Rydberg blockade on a 17-site fragment of the simple cubic lattice, at detuning Δ = 1

Among 17 atoms, the blockaded pairs are the path 9–10–…–13, 1–3, 1–11, 2–3, 2–14, 3–4, 3–15, 4–16, 5–6, 5–9, 6–10, 7–8, 7–12, 8–13, 10–14, 11–15, 11–17, 12–16, 14–15, 15–16. No such pair may be doubly excited. In units of half the Rabi frequency, H = −Σ σˣᵢ − Δk on the allowed configurations, where k counts excited atoms and Δ = 1. Bound the lowest energy E₀.

Bounds, including those on Hψ/ψ, ⟨k⟩ and the cliques' levels, are rounded outwards (lower ones down, upper ones up). Widths come from the printed bounds.

Keeping the blockade only inside the cliques {1,3}, {2,14}, {4,16}, {5,9}, {6,10}, {7,12}, {8,13}, {11,17}, {15} enlarges the space, which can only lower the energy. Each clique is then a superatom whose drive grows as √size, with lowest level −(1 + √(1 + 4×2))/2 = −2 and −(1 + √(1 + 4×1))/2 > −1.619, so E₀ ≥ −8×2 − 1.619 = −17.619.

Off-diagonal elements are ≤ 0, so E₀ ≥ min Hψ/ψ for any ψ > 0 (Barta). The N(k) configurations with k excitations leave at most F(k) atoms free to be excited. Take ψ = 1ᵏ. Then Hψ/ψ (last column) is lowest for an excited set that leaves the most free:
k | N | such a set | its free atoms | F | −k − k − F ≥
0 | 1 | {} | {1…17} | 17 | −17
1 | 17 | {17} | {1…10,12…16} | 15 | −17
2 | 113 | {1,17} | {2,4…10,12…16} | 13 | −17
3 | 384 | {1,2,17} | {4…10,12,13,15,16} | 11 | −17
4 | 732 | {1,2,4,15} | {5…10,12,13,17} | 9 | −17
5 | 813 | {1,2,4,15,17} | {5…10,12,13} | 8 | −18
6 | 531 | {1,2,4,5,10,15} | {7,8,12,13,17} | 5 | −17
7 | 203 | {1,2,4,5,10,15,17} | {7,8,12,13} | 4 | −18
8 | 43 | {1,2,4,5,7,10,13,15} | {17} | 1 | −17
9 | 4 | {1,2,4,5,7,10,13,15,17} | {} | 0 | −18
So this ψ gives E₀ ≥ −18.00. From above, ψ = 1.4ᵏ weights the rows by N×1.96ᵏ ≈ 1, 33.3, 434, 2891, 10,803, 23,516, 30,104, 22,557, 9365, 1708. The unrounded weights give ⟨k⟩ ≥ 5.908, so E₀ ≤ −(1 + 2/1.4)⟨k⟩ ≤ −14.34.

Now let ψ be any function of k. Barta gives E₀ ≥ −17.45 if every ratio r(k) = ψ(k+1)/ψ(k) has F(k)r(k) ≤ 17.45 − k − k/r(k−1). Rounding each down:
  r(0) = 17.45/17 → 1.0264
  r(1) = (17.45 − 1 − 1/1.0264)/15 → 1.0317
  r(2) = (17.45 − 2 − 2/1.0317)/13 → 1.0393
  r(3) = (17.45 − 3 − 3/1.0393)/11 → 1.0512
  r(4) = (17.45 − 4 − 4/1.0512)/9 → 1.0716
  r(5) = (17.45 − 5 − 5/1.0716)/8 → 0.973
  r(6) = (17.45 − 6 − 6/0.973)/5 → 1.0567
  r(7) = (17.45 − 7 − 7/1.0567)/4 → 0.9564
  r(8) = (17.45 − 8 − 8/0.9564)/1 → 1.0852
and finally 17.45 − 9 − 9/1.0852 ≈ 0.16 ≥ 0. This is a tridiagonal eigenproblem with squared off-diagonals (k+1)F(k) = 17, 30, 39, 44, 45, 48, 35, 32, 9. Rayleigh's upper bound replaces F(k) by its mean (k+1)N(k+1)/N(k), giving 17, 2²×113/17 ≈ 26.6, 3²×384/113 ≈ 30.6, 4²×732/384 ≈ 30.5, 5²×813/732 ≈ 27.8, 6²×531/813 ≈ 23.5, 7²×203/531 ≈ 18.7, 8²×43/203 ≈ 13.6, 9²×4/43 ≈ 7.53.

Or each excited atom brings its own factor:
atoms | neighbours | factor | true occupation ≈
17 | 17: {11} | 1.21 | 0.72
1 | 1: {3,11} | 1.21 | 0.72
2, 4 | 2: {3,14} | 1.21 | 0.69
5, 8 | 5: {6,9} | 1 | 0.28
6, 7, 9, 13 | 6: {5,10} | 1 | 0.35
14, 16 | 14: {2,10,15} | 0.78 | 0.02
3 | 3: {1,2,4,15} | 0.78 | 0.001
10, 12 | 10: {6,9,11,14} | 1 | 0.28
15 | 15: {3,11,14,16} | 1.21 | 0.66
11 | 11: {1,10,12,15,17} | 0.78 | 0.001
Of the 2841 configurations, none is worse than the first of these three:
  none excited, all free: −5×1.21 − 4×0.78 − 8×1 ≥ −17.170
  {6,9} excited, {1,2,3,4,7,8,11…17} free: −2 − 2/1 − 5×1.21 − 4×0.78 − 4×1 ≥ −17.170
  {6,7,9,13} excited, {1,2,3,4,11,14,15,16,17} free: −4 − 4/1 − 5×1.21 − 4×0.78 ≥ −17.170
So E₀ ≥ −17.170, against −18.00 with one factor.

Barta's and Rayleigh's bounds, each optimized separately, with parameters counted after symmetry and widths relative to the 6.1258 that driving provably gains below −9:
  ψ(k), from the two tridiagonal eigenvalues (9 parameters): [−17.4479, −14.4072], 50%
  a factor per excited atom (10 parameters): [−17.1438, −15.0180], 35%
  × a function of k (18 parameters): [−16.8700, −15.0296], 30%
  × a factor per free atom (27 parameters, 0.4 s): [−15.2668, −15.1245], 2.3%
  × second-neighbour pair factors (42 parameters, 0.8 s): [−15.1985, −15.1247], 1.2%
  eigenvector (all 2841 configurations): [−15.1259, −15.1258]

Eigenvectors also give E₀ ≥ −13.6836 at Δ = 0.75 and −16.6908 at 1.25. By concavity in Δ, the ground state's ⟨k⟩ lies between 4(15.1258 − 13.6836) = 5.7688 and 4(16.6908 − 15.1258) = 6.26.